Ground-state bootstrap of coupled anharmonic modes

On the whole of ℝ², with ħ = 1, H = ½(p_x² + p_y²) + V and
  V = 2x² + x⁴ + 0.5y² + 0.1y⁴ + 0.5x²y² + 0.5x³ + 2xy.
Bound the ground energy E₀ on both sides.

Bounds, including derived ones, are rounded outwards (lower ones down, upper ones up). Widths and growth factors come from the printed numbers, and keep two significant digits.

The partial derivatives of V are
  V_x = 4x³ + xy² + 1.5x² + 4x + 2y
  V_y = x²y + 0.4y³ + 2x + y
Stationarity, ⟨[H, O]⟩ = 0, gives
  O = xp_x: ⟨p_x²⟩ = 4⟨x⁴⟩ + ⟨x²y²⟩ + 1.5⟨x³⟩ + 4⟨x²⟩ + 2⟨xy⟩
  O = yp_y: ⟨p_y²⟩ = ⟨x²y²⟩ + 0.4⟨y⁴⟩ + 2⟨xy⟩ + ⟨y²⟩
  O = p_x: 4⟨x³⟩ + ⟨xy²⟩ + 1.5⟨x²⟩ + 4⟨x⟩ + 2⟨y⟩ = 0
  O = p_y: ⟨x²y⟩ + 0.4⟨y³⟩ + 2⟨x⟩ + ⟨y⟩ = 0
So E₀ = ⟨ε⟩, with ε = 3x⁴ + 1.5x²y² + 0.3y⁴ + 1.25x³ + 4x² + 4xy + y².

Every state has ⟨O†O⟩ ≥ 0, and the ground state also has ⟨O†[H, O]⟩ ≥ 0, as O cannot lower its energy. For O = ∂_x + W, with a polynomial W, these are ⟨P⟩ ≥ 0 and ⟨N⟩ ≥ 0, where
  P = xV_x + W² − W_x, N = ½V_xx − 2WV_x + 0.5|∇W|², and likewise in the other variables.

From below:
  O = ∂_x + 0.1 + 2.3x + 0.6y + 0.11x² − 0.04y²: P₁ = 4.0121x⁴ + 0.9912x²y² + 0.0016y⁴ + 2.006x³ + 0.132x²y − 0.184xy² − 0.048y³ + 9.312x² + 4.76xy + 0.352y² + 0.24x + 0.12y − 2.29
  O = ∂_y − 0.05 + 0.6x + 1.1y + 0.04y²: P₂ = x²y² + 0.4016y⁴ + 0.048xy² + 0.088y³ + 0.36x² + 3.32xy + 2.206y² − 0.06x − 0.19y − 1.0975
  ε − 0.5P₁ − 0.5P₂ = 0.99395x⁴ + 0.5044x²y² + 0.0984y⁴ + 0.247x³ − 0.066x²y + 0.068xy² − 0.02y³ − 0.836x² − 0.04xy − 0.279y² − 0.09x + 0.035y + 1.69375
This equals 1.45 + vᵀGv, where the positive pivots of G's Gaussian elimination show that it is a sum of squares:
  v = (y², x², y, x, 1), G = [0.0984, 0.2522, −0.01, 0.034, −0.145; 0.2522, 0.99395, −0.033, 0.1235, −0.454; −0.01, −0.033, 0.011, −0.02, 0.0175; 0.034, 0.1235, −0.02, 0.072, −0.045; −0.145, −0.454, 0.0175, −0.045, 0.24375], pivots ≈ 0.098, 0.35, 0.0098, 0.031, 0.0029
Hence E₀ ≥ 1.45.

Give weight 1 to x and y and weight 2 to each momentum. Both conditions, for all O up to a total weight, and stationarity, for products of two such O, form a semidefinite program in the moments. Its least and greatest ⟨H⟩ bound E₀, and its duals are checked exactly. The width between the bounds is relative to the zero-point energy, E₀ − min V ≈ 1.65.

constraints | free moments | lower | upper | width | seconds
⟨V⟩ with position moments only | 14 | −0.0001 | none | — | 0.02
weight 2, without ⟨O†[H, O]⟩ ≥ 0 | 11 | 1.49 | none | — | 0.03
weight 2 (8 operators) | 17 | 1.49 | 1.85 | 0.22 | 0.04
weight 3 (16 operators) | 35 | 1.64760 | 1.661 | 0.0081 | 0.1
weight 4 (30 operators) | 52 | 1.6485075 | 1.648541 | 2.0×10⁻⁵ | 0.5
weight 5 (50 operators) | 85 | 1.64851020 | 1.64851025 | 3.0×10⁻⁸ | 3

Trial states give E₀ ≤ 1.731 (Hartree product) and E₀ ≤ 1.64851022 (44 oscillator states a variable). The bootstrap's upper bound passes the first at weight 3.

With constraints left out at weight 4, each bound's distance from the opposite end of the best interval, [1.64851020, 1.64851022], grows by the factor in brackets:

restriction | lower | upper
momenta appear in no product | 1.6451 (×1300) | 1.83 (×5900)
no product of two momenta | 1.648484 (×9.6) | 1.64863 (×3.9)
no O above weight 2 mixes variables | 1.6469 (×590) | 1.6536 (×170)
⟨O†O⟩ only to weight 3 | 1.64835 (×59) | 1.6503 (×58)
no O of weight 4 acts on x | 1.64816 (×130) | 1.6574 (×290)

The same constraints bound other means. The further columns are uncertified.

mean of | certified at weight 4 | a loose optimum at weight 2, without ⟨O†[H, O]⟩ ≥ 0 | Hartree product state
x | [−0.06335, −0.06328] | −0.064 | −0.068
y | [0.06776, 0.06789] | 0.057 | 0.082
x² | [0.21881, 0.21885] | 0.26 | 0.20
y² | [0.45445, 0.45458] | 0.56 | 0.40
xy | [−0.09284, −0.09276] | −0.15 | −0.0055
x⁴ | [0.13592, 0.13595] | 0.074 | 0.12
p_x² | [1.27629, 1.27633] | 1.13 | 1.28

The covariance of x and y is in [−0.08856, −0.08845], so they are anticorrelated. The variance of y is at least 0.449, so the dipole sum rule makes its polarizability at least 4 × 0.449² ≥ 0.806. The harmonic approximation min V + ½Σω, with min V ≈ −0.000072 and ω ≈ 0.16, 2.21, gives 1.184928, which is provably too low.